How low can the lattice energy of rigid-ion Mn₄N₂O be, over all crystal structures?

Ions are modelled as classical hard spheres with central point charges: Mn²⁺ of radius 0.85 Å, N³⁻ of radius 1.45 Å and O²⁻ of radius 1.4 Å. Two ions that don't overlap have the energy Z_i Z_j/r, with r in Å, so the unit is e²/(4πε₀ Å), about 14.4 eV. The radii only define a model, which needn't reproduce a real compound. Bound E₀, the infimum of the Ewald energy per formula unit over all periodic arrangements with the composition Mn₄N₂O, at any density and with any cell.

Bounds are rounded outwards (lower ones down, upper ones up), and the separate crystals' energies up. Gaps come from the printed bounds, as does the final percentage saved, which is rounded up.

Onsager spreads each charge over its ion's surface. By Newton's theorem no pair energy changes, and the total with the self-energies Z²/(2R) is a nonnegative field energy. So E₀ ≥ −(16/0.85 + 18/1.45 + 4/1.4)/2 ≈ −(18.8235 + 12.4138 + 2.8571)/2 ≥ −17.05. Shells of like sign may overlap, since that only lowers their repulsion. So the cations' shells can grow by δ if the anions' shrink by δ. The best δ solves 16/(0.85 + δ)² = 18/(1.45 − δ)² + 4/(1.4 − δ)², and δ = 0.2 gives E₀ ≥ −(16/1.05 + 18/1.25 + 4/1.2)/2 ≈ −(15.2381 + 14.4 + 3.3333)/2 ≥ −16.49.

The contact distances are Mn–Mn 1.7, Mn–N 2.3, Mn–O 2.25, N–N 2.9, N–O 2.85, O–O 2.8, and the radius ratios are 0.59 and 0.61. Each structure type (or its antitype) below has its free parameters tuned within a range and is shrunk until ions touch. Only the nearest shells are listed.
type | N around Mn | O around Mn | touching, to 0.5% | volume (Å³) | E, at most
spinel | 3 at 2.30, 1 at 3.98 | 1 at 2.26, 3 at 4.02 | Mn–N | 111 | −13.781
K₂NiF₄ (c/a = 2.8) | 0.5 at 2.31, 2 at 2.81 | 1 at 2.25, 0.5 at 2.31 | Mn–N, Mn–O | 128 | −12.346
The first is Fd-3m (origin choice 1) with a = 9.603, O at (0, 0, 0), N at (5/8, 5/8, 5/8), Mn at (0.386, 0.386, 0.386). Separate crystals, Mn₃N₂ (corundum type, −10.8819) + MnO (rock salt type, −3.1067), give −13.988, which is lower.
The spinel type lies 2.709 above the better smearing bound. No shells overlap in it, so all of that is field energy.

More generally, replace each pair energy by a smooth h_ij(r) that is no larger beyond contact. If the matrix of Fourier transforms ĥ_ij(k) is positive semidefinite, the sum of h over all pairs and self-pairs is a sum of squares over k, so E₀ ≥ −[4h_MnMn(0) + 2h_NN(0) + h_OO(0)]/2. A semidefinite program takes h_ij as a Gaussian-smoothed pair energy plus a polynomial in r² times a Gaussian, and interval arithmetic verifies it. Its dual is the relaxed optimum, a set of neighbour shells (uncertified, and counted only above 0.02 neighbours) that no crystal need have. Gaps are relative to the best lattice energy found.
method | N touching Mn | O touching Mn | h_MnMn(0), h_NN(0), h_OO(0) | lower bound | gap | seconds (per Gaussian width)
ionic radii | – | – | 4.706, 6.207, 2.857 | −17.05 | 22% | –
shifted radii | – | – | 3.810, 7.200, 3.333 | −16.49 | 18% | –
degree 3 | 5.12 | 1.81 | 3.3442, 6.7479, 3.1077 | −15.00 | 7.2% | 0.4
degree 7 | 4.73 | 1.64 | 3.3538, 6.5219, 3.0206 | −14.740 | 5.4% | 0.7
degree 15 | 4.69 | 1.62 | 3.3524, 6.5047, 3.0112 | −14.716 | 5.2% | 1.2
degree 23 | 4.69 | 1.62 | 3.352, 6.504, 3.011 | −14.714 | 5.2% | 2.6
So −14.714 ≤ E₀ ≤ −13.988.

nearest shells | relaxed optimum | spinel type
Mn around Mn | 9.63 at 2.77, 16.9 at 4.20 | 3 at 3.10, 6 at 3.40
N around Mn | 4.69 at 2.30, 13.3 at 4.39 | 3 at 2.30, 1 at 3.98
O around Mn | 1.62 at 2.25, 4.61 at 4.33 | 1 at 2.26, 3 at 4.02
N around N | 8.33 at 3.20, 8.01 at 4.54 | 6 at 3.40, 12 at 5.88
O around N | 3.82 at 3.14, 2.88 at 4.48 | 6 at 3.98, 8 at 6.24
O around O | 1.87 at 4.42, 2.69 at 5.54 | 4 at 4.16, 12 at 6.79
Without the hard cores between like charges, the gap grows by less than a hundredth of itself.

So forming Mn₄N₂O from the separate crystals above can save at most 5.2% of their lattice energy.